Building a superpotential for a charge screened by an exponential cloud, one function at a time

In the continuum in three dimensions, H = −½∇² + V(r) in atomic units, with V(r) = −(1/r + 0.02)e^(−0.04r). Bound the lowest level E with ℓ = 0 and with ℓ = 1 by factorizing H. Errors are relative to the binding energy.

Bounds are rounded outwards (lower ones down, upper ones up). Errors come from the printed numbers, unless stated otherwise; those marked "under" are worst cases, rounded up.

For ℓ = 0 and any φ(r), let A = d/dr − 1/r + φ. On reduced radial functions H = ½A†A + L, where L = V + ½(φ′ + 2φ/r − φ²), so E ≥ inf L (Barta), as A†A ≥ 0. If the solution of Au = 0 has a finite norm and energy, it gives the upper bound ⟨L⟩. Maximizing inf L is a convex problem. Of 27 candidate terms, each step adds the one that does best and can be rounded and proved in interval arithmetic, with near ties going to the shorter formula. A few of the others, picked by rank, are compared with it, using unrounded and uncertified optima. The tables give each step's bounds, L at a few radii, and the time to round and prove the lower bound. Errors are measured from the middle of the node count's interval.

1. Alone, a constant leaves an error of 4.2%. Using 1/(5 + r) instead would make it 4.2 times as large, and using e^(−0.2r) instead would make it 5.0 times as large. With φ = 1, L = 1/r − 0.5 − e^(−0.04r)/r − 0.02e^(−0.04r) ≥ −0.5, tightest at r = ∞. Here u = r exp(−r).
2. Adding 1/(5 + r) removes 92% of the error. That gain would be 99% as large with e^(−0.2r), 54% with 1/r and under 1% with r e^(−r). With φ = 0.981 + 0.11/(5 + r), L = 0.981/r − 0.4811805 − e^(−0.04r)/r − 0.02e^(−0.04r) + 0.11/(r(5 + r)) − 0.10791/(5 + r) − 0.06105/(5 + r)² ≥ −0.4817, tightest at r ≈ 0.82. Here u = r (5 + r)^(−0.11) exp(−0.981r).
3. Adding r/(25 + r²) removes 95% of the error. That gain would be 99% as large with r e^(−0.2r), 88% with r/√(4 + r²) and under 1% with 1/r. With φ = 0.9798 + 0.103/(5 + r) + 0.0788r/(25 + r²), L = 0.9798/r − 0.48000402 − e^(−0.04r)/r − 0.02e^(−0.04r) + 0.103/(r(5 + r)) − 0.1009194/(5 + r) + 0.1182/(25 + r²) − 0.07720824r/(25 + r²) − 0.0568045/(5 + r)² − 0.0081164r/((5 + r)(25 + r²)) − 0.08190472r²/(25 + r²)² ≥ −0.480097, tightest at r ≈ 0.59 and 2.5.
4. Adding r/(1 + r²) removes 61% of the error. That gain would be 99% as large with r e^(−r²). With φ = 0.9798 + 0.1012/(5 + r) + 0.077r/(25 + r²) + 0.00065r/(1 + r²), φ′ = −0.1012/(5 + r)² − 0.077(5 + r)(r − 5)/(25 + r²)² − 0.00065(1 + r)(r − 1)/(1 + r²)² and L ≥ −0.480047, tightest at r ≈ 0.24, 0.84 and 2.1.
5. Adding r e^(−0.04r²) removes 71% of the error. That gain would be 30% as large with e^(−0.2r). With φ = 0.9798 + 0.1012/(5 + r) + 0.149r/(25 + r²) + 0.000632r/(1 + r²) − 0.002846r e^(−0.04r²), φ′ = −0.1012/(5 + r)² − 0.149(5 + r)(r − 5)/(25 + r²)² − 0.000632(1 + r)(r − 1)/(1 + r²)² + 0.00011384(2r² − 25)e^(−0.04r²) and L ≥ −0.4800246, tightest at r ≈ 0.24, 0.88 and 2.2.

A validated node count gives −0.480015229 < E < −0.480015228.
step | lower | error | upper | error | L(0.2) | L(0.66) | L(1.3) | L(2.4) | L(5) | time
1 | −0.5 | 4.2% | −0.4800152279 | under 3×10⁻⁷% | −0.480 | −0.480 | −0.480 | −0.480 | −0.480 | 6 ms
2 | −0.4817 | 0.35% | −0.4800114 | 0.00080% | −0.4734 | −0.4815 | −0.4810 | −0.4786 | −0.4743 | 30 ms
3 | −0.480097 | 0.017% | −0.480015200 | 5.9×10⁻⁶% | −0.479388 | −0.480092 | −0.480014 | −0.480091 | −0.479022 | 80 ms
4 | −0.480047 | 0.0066% | −0.480015184 | 9.3×10⁻⁶% | −0.480044 | −0.480043 | −0.480038 | −0.480038 | −0.47884 | 0.1 s
5 | −0.4800246 | 0.0020% | −0.4800152278 | under 3×10⁻⁷% | −0.4800220 | −0.4800211 | −0.4800188 | −0.4800228 | −0.479880 | 0.2 s

Refitting without one term multiplies the final unrounded error by 52 (a constant), 2200 (1/(5 + r)), 5.9 (r/(25 + r²)), 6.7 (r/(1 + r²)) and 3.3 (r e^(−0.04r²)). At step 5 the dual optimum (uncertified), the lowest-energy distribution that these terms can't rule out, puts probabilities 0.058, 0.471, 0.464 and 0.007 at r ≈ 0.239, 0.866, 2.20 and 7.00. Its ⟨r⟩ ≈ 1.49 and ⟨V⟩ ≈ −0.978 compare with the true 1.50 and −0.980.

For ℓ = 1, L = V + ½(φ′ + 4φ/r − φ²).

1. Alone, 1/(20 + r) leaves an error of 10%. Using e^(−0.05r) instead would make it 1.2 times as large, and using a constant instead would make it 1.9 times as large. With φ = 12/(20 + r), L = −e^(−0.04r)/r − 0.02e^(−0.04r) + 24/(r(20 + r)) − 78/(20 + r)² ≥ −0.116, tightest at r ≈ 3.8. Here u = r² (20 + r)⁻¹².
2. Adding r/(400 + r²) removes 97% of the error. That gain would be 99.7% as large with r e^(−0.0025r²). With φ = 10.2/(20 + r) + 7.806r/(400 + r²), L = −e^(−0.04r)/r − 0.02e^(−0.04r) + 20.4/(r(20 + r)) + 19.515/(400 + r²) − 57.12/(20 + r)² − 79.6212r/((20 + r)(400 + r²)) − 38.272818r²/(400 + r²)² ≥ −0.10545, tightest at r ≈ 2.9 and 8.6. Here u = r² (20 + r)^(−10.2) (400 + r²)^(−3.903).
3. Adding a constant removes 87% of the error. That gain would be 75% as large with r/(1 + r²). With φ = 0.86/(20 + r) + 0.59r/(400 + r²) + 0.45825, L = 0.9165/r − 0.10499653125 − e^(−0.04r)/r − 0.02e^(−0.04r) + 1.72/(r(20 + r)) − 0.394095/(20 + r) + 1.475/(400 + r²) − 0.2703675r/(400 + r²) − 0.7998/(20 + r)² − 0.5074r/((20 + r)(400 + r²)) − 0.76405r²/(400 + r²)² ≥ −0.105179, tightest at r ≈ 3.3 and 10.

A validated node count gives −0.105139782 < E < −0.105139780.
step | lower | error | upper | error | L(1) | L(2.8) | L(4.7) | L(7.3) | L(10) | time
1 | −0.116 | 10% | −0.1036 | 1.5% | −0.014 | −0.111 | −0.114 | −0.101 | −0.087 | 10 ms
2 | −0.10545 | 0.30% | −0.1051380 | 0.0017% | −0.09913 | −0.10544 | −0.10518 | −0.10535 | −0.10526 | 40 ms
3 | −0.105179 | 0.037% | −0.105139761 | 0.000019% | −0.104238 | −0.105167 | −0.105159 | −0.105157 | −0.105178 | 70 ms

At step 2 the dual optimum (uncertified), the lowest-energy distribution that these terms can't rule out, puts probabilities 0.62 and 0.38 at r ≈ 3.03 and 8.33. Its ⟨r⟩ ≈ 5.04 and ⟨V⟩ ≈ −0.230 compare with the true 5.01 and −0.230.

These factorizations alone put the excitation energy between 0.374836 and 0.374885.